Lowest level of an octomino with repulsive and attractive walls

· A B C
D E F ·
G H · ·

In the union of these 8 unit squares, a particle has the energy ∫|∇ψ|² + ∮αψ², so that ∂ψ/∂n + αψ = 0 on the boundary. Here α = −1.5 along the right of F and the bottom of C; and α = 2 on every other wall. Bound the lowest eigenvalue λ, in the continuum, and decide its sign. Then bound the probabilities of some well-occupied squares.

Bounds, including those on probabilities, are rounded outwards (lower ones down, upper ones up). Gaps and the probabilities' ranges come from the printed numbers.

A constant ψ gives λ ≤ (2×12 − 1.5×2)/8 = 21/8. Along a straight run of squares, the energy per unit probability is at least the lowest level of an interval with the same length and end coefficients.

direction | runs | length | α at the ends | level ≥
along x | ABC | 3 | 2, 2 | 0.631
along x | DEF | 3 | −1.5, 2 | −2.250
along x | GH | 2 | 2, 2 | 1.159
along y | AEH | 3 | 2, 2 | 0.631
along y | BF, DG | 2 | 2, 2 | 1.159
along y | C | 1 | −1.5, 2 | −2.181

No square's two runs are cheaper than E's, so slicing gives λ ≥ −1.619.

From above, try a piecewise bilinear ψ with these corner values:

 ·  1  3  5  2
 0  2  7 20 12
 1  2  3 13  ·
 0  1  0  ·  ·

Summed over A to H, ∫|∇ψ|² = (120 + 1000 + 1144 + 16 + 94 + 984 + 12 + 28)/6 = 1699/3 and ∫ψ² = (438 + 3226 + 3988 + 64 + 484 + 4650 + 42 + 94)/36 = 6493/18. The integral of ψ² is 1613/3 where α = −1.5 and 514/3 where α = 2. So λ ≤ 1845/6493 ≤ 0.2842.

Hersch's method gives each shared edge its own number p, and adds p∫ψ² over that edge to the energy on one side and −p∫ψ² on the other, which changes nothing in total. Each square then separates into intervals with these Robin coefficients at their ends (α at walls), and λ is at least the lowest square's level. The table gives each interval's two coefficients and its ground state, with rounded constants and coordinates measured within the square, and adds up the exact levels, each rounded down.

square | x ends: ground state | y ends: ground state | level ≥
A | (2, −1.2): sinh(1.13x + 0.64) | (−0.09, 2): sin(1.01(1−y) + 0.47) | −1.284 + 1.026 = −0.258
B | (1.2, −0.61): sinh(0.345x + 0.30) | (−0.73, 2): sinh(0.366(1−y) + 0.19) | −0.119 − 0.134 = −0.253
C | (0.61, 2): cos(1.38x − 0.42) | (−1.5, 2): sinh(1.48(1−y) + 0.95) | 1.909 − 2.181 = −0.272
D | (2, −1.44): sinh(1.41x + 0.88) | (0.44, 2): sin(1.31(1−y) + 0.58) | −1.991 + 1.724 = −0.267
E | (1.44, −1.2): sinh(1.18x + 1.1) | (1.6, 0.09): cos(1.07y − 0.98) | −1.387 + 1.138 = −0.249
F | (1.2, −1.5): cosh(1.52x + 1.1) | (2, 0.73): cos(1.43y − 0.95) | −2.302 + 2.030 = −0.272
G | (2, −0.98): sinh(0.842x + 0.45) | (2, −0.44): sin(0.665y + 0.32) | −0.710 + 0.442 = −0.268
H | (0.98, 2): cos(1.50x − 0.58) | (2, −1.6): sinh(1.58y + 1.1) | 2.261 − 2.511 = −0.250

Hence λ ≥ −0.272, set by C and F. Subdividing tightens this. Each row below uses the optimal p on its grid for the lower bound, and Rayleigh–Ritz with piecewise biquadratic functions for the upper one. The best trial state's kinetic energy is 2.49. Graded parts grow as 1:3:5:… from both ends.

parts per side | numbers p | functions | lower | upper | gap/kinetic energy | time
1 | 9 | 47 | −0.267 | −0.211 | 2.2% | 10 ms
2 equal | 50 | 157 | −0.245 | −0.227 | 0.72% | 20 ms
4 graded | 228 | 569 | −0.2344 | −0.2297 | 0.19% | 40 ms
8 graded | 968 | 2161 | −0.2314 | −0.2301 | 0.052% | 0.1 s
16 graded | 3984 | 8417 | −0.23046 | −0.23015 | 0.012% | 0.5 s

The attraction pulls λ below zero, which row 1 above is the first to prove.

Add a potential ±v where the ground state has probability P. As a trial state it gives λ(±v) ≤ λ ± vP, so with λ ≤ −0.23015, Hersch's lower bounds on λ(+v) and λ(−v) confine P.

place | v | λ(+v) ≥ | λ(−v) ≥ | proved range of P | best trial state
F | 0.05 | −0.21045 | −0.25131 | 39.4% to 42.4% | 40.8%
C | 0.05 | −0.21291 | −0.24891 | 34.4% to 37.6% | 36.0%
B | 0.2 | −0.19597 | −0.26642 | 17.0% to 18.2% | 17.6%